Spin conditions in density-matrix bounds: dioxirane (CH₂O₂) with C–H at 1.6 Å, (8e, 8o)

The model geometry is C2v, with these bond lengths in Å: each C–O 1.37; O1–O2 1.47; each C–H 1.09. Angle: H1–C–O1 117°. Dihedral: H1–C–O1–O2 about −109°. From there C–H1 and C–H2 are set to 1.6 Å, the pieces moving rigidly. H is the Coulomb Hamiltonian of 8 electrons in the 8 natural orbitals of a CASSCF/def2-SVP solution, averaged equally over ³B₂ and ¹A₁, with 8 inner orbitals (4 a₁, 1 a₂, 2 b₁, 1 b₂) kept full. This finite model is defined by its integrals in double precision, and its lower bounds say nothing about the continuum.

Orbitals (C2v labels; main atomic weights):
1 (a₁): σ(C–O); O 2p 66%, C 2s 23%
2 (b₁): σ(C–O); O 2p 65%, C 2p 33%
3 (a₁): σ(C–H); H 1s 35%, C 2s 32%, C 2p 30%
4 (b₂): σ(C–H); H 1s 62%, C 2p 33%
5 (a₁): σ*(C–H); H 1s 64%, C 2s 22%
6 (b₂): σ*(C–H); C 2p 55%, H 1s 38%
7 (b₁): σ*(C–O); C 2p 59%, O 2p 31%
8 (a₁): σ*(C–O); C 2p 38%, O 2p 23%, C 2s 19%, non-valence 10%

The determinant Φ with occupations |22211000⟩ and unpaired spins up lies at −188.1384 hartree. E is H's lowest triplet eigenvalue, in millihartree (mEh) from there, and −E will be called the correlation energy. How much does each way of imposing the spin tighten the lower bound, and can the bounds order the triplet and the singlet of this H?

Energy bounds are rounded outwards (lower ones down, upper ones up), unless marked ≈. The gaps and percentages that follow come from the printed numbers.

⟨H⟩ is linear in the one- and two-electron density matrices (the moments), so its minimum under conditions that every state obeys is a lower bound, here certified in interval arithmetic. The minimizing moments are called the optimum. With annihilators a, occupations n = a†a and their total N, ⟨B†B⟩ ≥ 0 for any linear combination B of monomials aa (D), a†a† (Q) or a†a (G). For aaa (T1) or a†aa (T2), the three-electron terms cancel in ⟨B†B + BB†⟩ ≥ 0. T2′ is ⟨B†B + CC†⟩ ≥ 0, where C is of type a†aa and B adds single annihilators to it.

Full CI (592 ³B₂ functions) gives a state Ψ with the leading weights |22211000⟩ 0.875, |22120100⟩ 0.067, |22102100⟩ 0.016, |11211011⟩ 0.0078, |20211020⟩ 0.0068, |22011200⟩ 0.0042 and occupations 1.981, 1.968, 1.896, 1.048, 0.952, 0.100, 0.034, 0.021. Ψ proves E ≤ −104.004 and is numerically exact, so a lower bound's gap to that is its own slack. The lowest singlet (¹A₁, led by |22220000⟩ 0.886, |22111100⟩ 0.033) is at most −270.638, the lowest quintet (⁵A₁, led by |22111100⟩ 0.964, |11111111⟩ 0.0090) is at most 194.4 and the lowest septet (⁷A₁, led by |21111110⟩ 0.934, |12111101⟩ 0.048) is at most 721.9.

With only ⟨X(N − 8)⟩ = 0, for X = 1 or a†a, every spin is admitted, so the singlet caps the bound at −270.638. ⟨X(S_z − 1)⟩ = 0 admits every S ≥ 1. ⟨S²⟩ = 2 on spin-averaged moments admits mixtures, such as 2/3 singlet and 1/3 quintet (2/3×0 + 1/3×6 = 2). Those trial states give 2/3×(−270.638) + 1/3×194.4 ≈ −115.6, which is below E and caps that bound. One can also fix ⟨S²⟩ together with any S_z of the triplet. In the top component, S_z = 1, which is Ψ's and has 5 ↑ and 3 ↓ electrons, ⟨S₋S₊⟩ = 2 − 1×2 = 0, so ⟨XS₊⟩ = 0 as well.

Lower bounds on E, with gaps over the correlation energy:
imposed | moments | DQG | DQG+T1 | DQG+T1+T2′ | seconds | ⟨S²⟩ at DQG
no spin | 352 | −288.7 (178%) | −275.7 (165%) | −271.1 (161%) | 0.1/0.3/1.8 | 0.00
S², averaged | 352 | −163.6 (57%) | −125.4 (21%) | −120.91 (16%) | 0.1/0.3/1.6 | 2.00
S_z = 1 alone | 876 | −115.70 (11%) | −107.17 (3.0%) | −104.236 (0.22%) | 0.7/1.4/9.1 | 2.00
S², S_z = 0 | 876 | −163.6 (57%) | −125.2 (20%) | −120.78 (16%) | 0.7/1.3/7.7 | 2.00
S², S_z = 1, S₊ | 876 | −115.46 (11%) | −107.07 (2.9%) | −104.221 (0.21%) | 0.7/1.4/9.2 | 2.00

The top component closes 81% of the averaged DQG gap. In a true triplet, the projection theorem gives that component's n↑, n↓ = n/2 ± 1/2 ⟨s·S⟩ for an orbital with occupation n and spin s. At the DQG optima (uncertified):
orbital | n↑, n↓ in Ψ | top component | averaged n | averaged ⟨s·S⟩ | implied n↑, n↓
1 | 0.991, 0.990 | 0.989, 0.988 | 1.954 | 0.035 | 0.995, 0.960
2 | 0.984, 0.984 | 0.981, 0.976 | 1.872 | 0.173 | 1.023, 0.850
3 | 0.993, 0.903 | 0.990, 0.897 | 1.751 | 0.345 | 1.048, 0.703
4 | 0.979, 0.069 | 0.978, 0.076 | 1.646 | 0.450 | 1.048, 0.598
5 | 0.930, 0.022 | 0.920, 0.023 | 0.357 | 0.445 | 0.401, −0.044
6 | 0.095, 0.005 | 0.107, 0.007 | 0.253 | 0.359 | 0.306, −0.053
7 | 0.018, 0.016 | 0.023, 0.020 | 0.120 | 0.155 | 0.138, −0.018
8 | 0.011, 0.010 | 0.013, 0.012 | 0.048 | 0.038 | 0.043, 0.005
No triplet has n₂↑ = 1.023, n₃↑ = 1.048, n₄↑ = 1.048, n₅↓ = −0.044, n₆↓ = −0.053 or n₇↓ = −0.018.

Even in the top component, the DQG optimum violates T1, for example on orbitals 2 [σ(C–O)], 3, 4 [σ(C–H)] and 5 [σ*(C–H)]. Take B₁ = a₄↑a₃↓a₂↓ and B₂ = a₅↓a₄↑a₂↓ (braces are anticommutators).
rounded mean of | Ψ | DQG
{B₁†, B₁} = n₂↓n₃↓n₄↑ + (1−n₂↓)(1−n₃↓)(1−n₄↑) = 1 − n₂↓ − n₃↓ − n₄↑ + n₂↓n₃↓ + n₂↓n₄↑ + n₃↓n₄↑ | 0.8837 | 0.8846
{B₂†, B₂} = n₂↓n₄↑n₅↓ + (1−n₂↓)(1−n₄↑)(1−n₅↓) | 0.0058 | 0.0009
{B₁†, B₂} = −[n₂↓n₄↑ − (1−n₂↓)(1−n₄↑)]a†₃↓a₅↓ = (1 − n₂↓ − n₄↑)a†₃↓a₅↓ | −0.0586 | −0.0559
In the last column the cross term's size exceeds the Cauchy–Schwarz limit √(0.8846×0.0009) = 0.0282. For B = B₁ + 11B₂, ⟨B†B + BB†⟩ = 0.8846 + 121×0.0009 − 22×0.0559 = −0.2363, against 0.2963 in Ψ. Alone, this 2×2 block gives E ≥ −115.43, closing 0.3% of the gap.

There too, the DQG optimum violates T2, for example on orbitals 3, 4 [σ(C–H)], 5 [σ*(C–H)] and 7 [σ*(C–O)]. Take B₁ = a†₇↑a₄↑a₃↓ and B₂ = a†₇↑a₅↓a₄↑.
rounded mean of | Ψ | DQG
{B₁†, B₁} = n₃↓n₄↑(1−n₇↑) + (1−n₃↓)(1−n₄↑)n₇↑ = n₇↑ + n₃↓n₄↑ − n₃↓n₇↑ − n₄↑n₇↑ | 0.8848 | 0.8864
{B₂†, B₂} = n₄↑n₅↓(1−n₇↑) + (1−n₄↑)(1−n₅↓)n₇↑ | 0.0052 | 0.0004
{B₁†, B₂} = −[n₄↑(1−n₇↑) − (1−n₄↑)n₇↑]a†₃↓a₅↓ = −(n₄↑ − n₇↑)a†₃↓a₅↓ | −0.0590 | −0.0565
In the last column the cross term's size exceeds the Cauchy–Schwarz limit √(0.8864×0.0004) = 0.0188. For B = B₁ + 10B₂, ⟨B†B + BB†⟩ = 0.8864 + 100×0.0004 − 20×0.0565 = −0.2036, against 0.2248 in Ψ. Alone, this 2×2 block gives E ≥ −115.42, closing 0.3% of the gap.

With averaged moments, the DQG optimum violates T1, for example on orbitals 2 [σ(C–O)], 6 [σ*(C–H)] and 7 [σ*(C–O)]. Take B₁ = a₇↑a₆↑a₂↓ and B₂ = a₇↑a₆↓a₂↑.
rounded mean of | averaged Ψ | DQG
{B₁†, B₁} = n₂↓n₆↑n₇↑ + (1−n₂↓)(1−n₆↑)(1−n₇↑) = 1 − n₂↓ − n₆↑ − n₇↑ + n₂↓n₆↑ + n₂↓n₇↑ + n₆↑n₇↑ | 0.006 | 0.014
{B₂†, B₂} = n₂↑n₆↓n₇↑ + (1−n₂↑)(1−n₆↓)(1−n₇↑) | 0.004 | 0.003
{B₁†, B₂} = [n₇↑ + (1−n₇↑)]a†₂↓a†₆↑a₆↓a₂↑ = a†₂↓a†₆↑a₆↓a₂↑ | 0.000 | 0.021
In the last column the cross term's size exceeds the Cauchy–Schwarz limit √(0.014×0.003) = 0.006. For B = B₁ − B₂, ⟨B†B + BB†⟩ = 0.014 + 0.003 − 2×0.021 = −0.025, against 0.010 in the averaged Ψ.

The singlet is bounded with averaged moments and ⟨S²⟩ = 0. With the top component's bounds and the two trial energies, that encloses its height above the triplet.
conditions | singlet ≥ | at least | at most
DQG | −288.50 | −288.50 − (−104.004) = −184.496 | −270.638 − (−115.46) = −155.178
DQG+T1 | −275.15 | −275.15 − (−104.004) = −171.146 | −270.638 − (−107.07) = −163.568
DQG+T1+T2′ | −271.046 | −271.046 − (−104.004) = −167.042 | −270.638 − (−104.221) = −166.417
DQG proves that the singlet is the lower of the two in these orbitals, and the last rung pins the splitting to a width of 0.625, or 0.38% of the trial energies' difference.